Densest packings on the stuffed honeycomb lattice that avoid given separations

The infinite stuffed honeycomb lattice consists of the integer points (x, y), of type A where x − y is divisible by 3 and B elsewhere, with metric R² = x² + xy + y². Each site has an occupation n = 0 or 1. Pairs fall into symmetry classes, and no two particles may form a pair of an excluded class.

class | R² | example | pairs per site
1′ | 1 | (1,0) to (0,1), B–B | 1
2 | 3 | (2,0) to (0,1), B–B | 2
2′ | 3 | (0,0) to (1,1), A–A | 1
3 | 4 | (0,0) to (2,0), A–B | 2
3′ | 4 | (−1,0) to (1,0), B–B | 1
5 | 9 | (−2,0) to (1,0), B–B | 2

Bound the greatest density θ of this hard-core gas, over all configurations, when the excluded classes are {1′, 2, 2′}, {1′, 2, 2′, 3}, {1′, 2, 2′, 3, 3′} or {1′, 2, 2′, 3, 3′, 5}.

An inequality that holds in every state of a small cluster can be averaged over all the cluster's symmetry images. That makes it a linear constraint on θ = ⟨n⟩ in any configuration, periodic or not. Below, a, b, c, … are the values on a cluster's sites, in order, and brackets give the classes of their pairs. In terms of the densities on each type of site, θ = (θ_A + 2θ_B)/3.

Excluding {1′, 2, 2′}.
On the equilateral triangle a (2,−1), b (0,0), c (1,1) [types AAA; all pairs excluded], only one particle fits, so 1 − 3θ_A ≥ 0. Hence θ ≤ 7/9.
On the centred triangle a (1,−1), b (1,0), c (2,0), d (0,1) [types BBBB; all pairs excluded], only one particle fits, so 1 − 4θ_B ≥ 0. With the constraints so far, θ ≤ 5/18.
With particles only at (0,−1), (4,−1), (0,0), (3,0), (0,1), (2,1), (0,3), (2,3), (3,3), (4,3), with periods (6,0), (0,6) (36-site 2√3×2√3 cell), θ = 5/18 is attained.

Excluding {1′, 2, 2′, 3}.
On the centred hexagon a (1,−1), b (2,−1), c (0,0), d (1,0), e (2,0), f (0,1), g (1,1) [types BAABBBA], add these lines, whose means follow the arrows:
  −(b + c + g) → −3θ_A
  2d − (a + e + f) → −θ_B
  ab + ac + be + cf + eg + fg − 2(bd + cd + dg) → 0, in a further class 1, with R² = 1
Over 17 allowed states the least sum is −1, so 1 − 3θ_A − θ_B ≥ 0. With the constraints so far, θ ≤ 1/4.
With particles only at (0,0), (3,1), (1,3), with periods (2,2), (−2,4) (12-site 2×2 cell), θ = 1/4 is attained.

Excluding {1′, 2, 2′, 3, 3′}.
On a (2,−1), b (0,0), c (1,0), d (2,0), e (0,1), f (1,1), g (2,1), k (0,2), l (1,2) [types AABBBABBB], add:
  f − 3(a + b) → −5θ_A
  3l − 3(c + d + e + g + k) → −12θ_B
  3(ac + ad + bc + be) − (cf + df + ef + fg + fk) − 7fl → 0, in class 1
  3(ak + bg) − 3(al + bl) → 0, in a further class 4, with R² = 7
Over 24 allowed states the least sum is −3, so 3 − 5θ_A − 12θ_B ≥ 0. With the constraints so far, θ ≤ 17/93.
On a (2,−1), b (0,0), c (1,0), d (2,0), e (0,1), f (1,1), g (2,1), k (0,2), l (1,2) [types AABBBABBB], add:
  −3(a + b + f) → −9θ_A
  5c + 3l − 3(d + e + g + k) → −4θ_B
  3(ad + be + df + ef + fg + fk) − 3fl − 5(ac + bc + cf) → 0, in class 1
  3(ak + bg) − 3(al + bl) → 0, in class 4
Over 24 allowed states the least sum is −3, so 3 − 9θ_A − 4θ_B ≥ 0. With the constraints so far, θ ≤ 2/11.
With particles only where 2x − 5y ≡ 0, 1, 6, 7, 22, 23, 24 mod 39 (39-site √13×√13 cell), θ = 7/39, which is 1/429 short.

Excluding {1′, 2, 2′, 3, 3′, 5}.
On a (2,−2), b (3,−2), c (0,−1), d (1,−1), e (2,−1), f (3,−1), g (−1,0), k (0,0), l (1,0), m (2,0), o (−1,1), p (0,1), r (1,1), s (2,1), t (0,2), u (1,2) [types BBBBABBABBBBABBB], add:
  −2(e + k + r) → −6θ_A
  3l + b + g + u − (a + c + d + f + m + o + p + s + t) → −3θ_B
  ae + ck + de + dk + ef + em + ko + kp + mr + pr + rs + rt − (be + gk + ru) − 3(el + kl + lr) → 0, in class 1
  ar + cr + eo + et + fk + ks − (bk + br + eg + eu + gr + ku) → 0, in class 4
Over 147 allowed states the least sum is −2, so 2 − 6θ_A − 3θ_B ≥ 0. With the constraints so far, θ ≤ 31/171.
On a cluster of 24 sites, optimized weights (not listed), checked on all 1,359 allowed states, give 9 − 16θ_A − 36θ_B ≥ 0. With the constraints so far, θ ≤ 89/504.
With particles only at (0,0), (2,1), with periods (2,2), (−2,4) (12-site 2×2 cell), θ = 1/6, which is 5/504 short.

excluded classes | sites in the largest cluster that the bound uses | upper bound | packing's density | gap relative to that density
{1′, 2, 2′} | 4 | 5/18 | 5/18 | 0
{1′, 2, 2′, 3} | 7 | 1/4 | 1/4 | 0
{1′, 2, 2′, 3, 3′} | 9 | 2/11 | 7/39 | 1.3%
{1′, 2, 2′, 3, 3′, 5} | 24 | 89/504 | 1/6 | 6.0%